Pairing the squares of a quadratic Hamiltonian

A particle in the plane has coordinates x, y and momenta p, q, with [x, p] = [y, q] = i. Find the lowest energy E₀ of H = (−4y + p + q)² + (q − x)² + (x − y)² + (2x + 2y)².

E₀ is rounded down, and the product state's energy is rounded up. Percentages come from the rounded numbers as printed.

Number the squared operators in order, with [Lⱼ, Lₖ] = icⱼₖ. Then Lⱼ² + Lₖ² ≥ |cⱼₖ|, the difference being (Lⱼ ± iLₖ)†(Lⱼ ± iLₖ). The pairings give
  c₁₂ = 1 − 4 = −3 and c₃₄ = 0: H ≥ 3
  c₁₃ = −1 + 1 = 0 and c₄₂ = 2: H ≥ 2
  c₁₄ = −2 − 2 = −4 and c₂₃ = 1: H ≥ 5

Rotating L₂, L₃ and L₄ keeps H, and turns the first pairing's bound into n·(e ± b) for any unit vector n, where e and b are the two columns above. A rotation of all four makes two pairs that commute with each other, so the best n is sharp. Here e + b = (−3, 2, −3) and e − b = (−3, −2, −5), with squared lengths 22 and 38. So E₀ = √38 > 6.164.

With symmetrized products, H = 6x² + 6xy − 2xq + 21y² − 8yp − 8yq + p² + 2pq + 2q². The best centred product state has √(6·1) + √(21·2 − 4²) = √26 + √6 < 7.549, which is 22% too high, while the best plain pairing, 5, is 19% too low.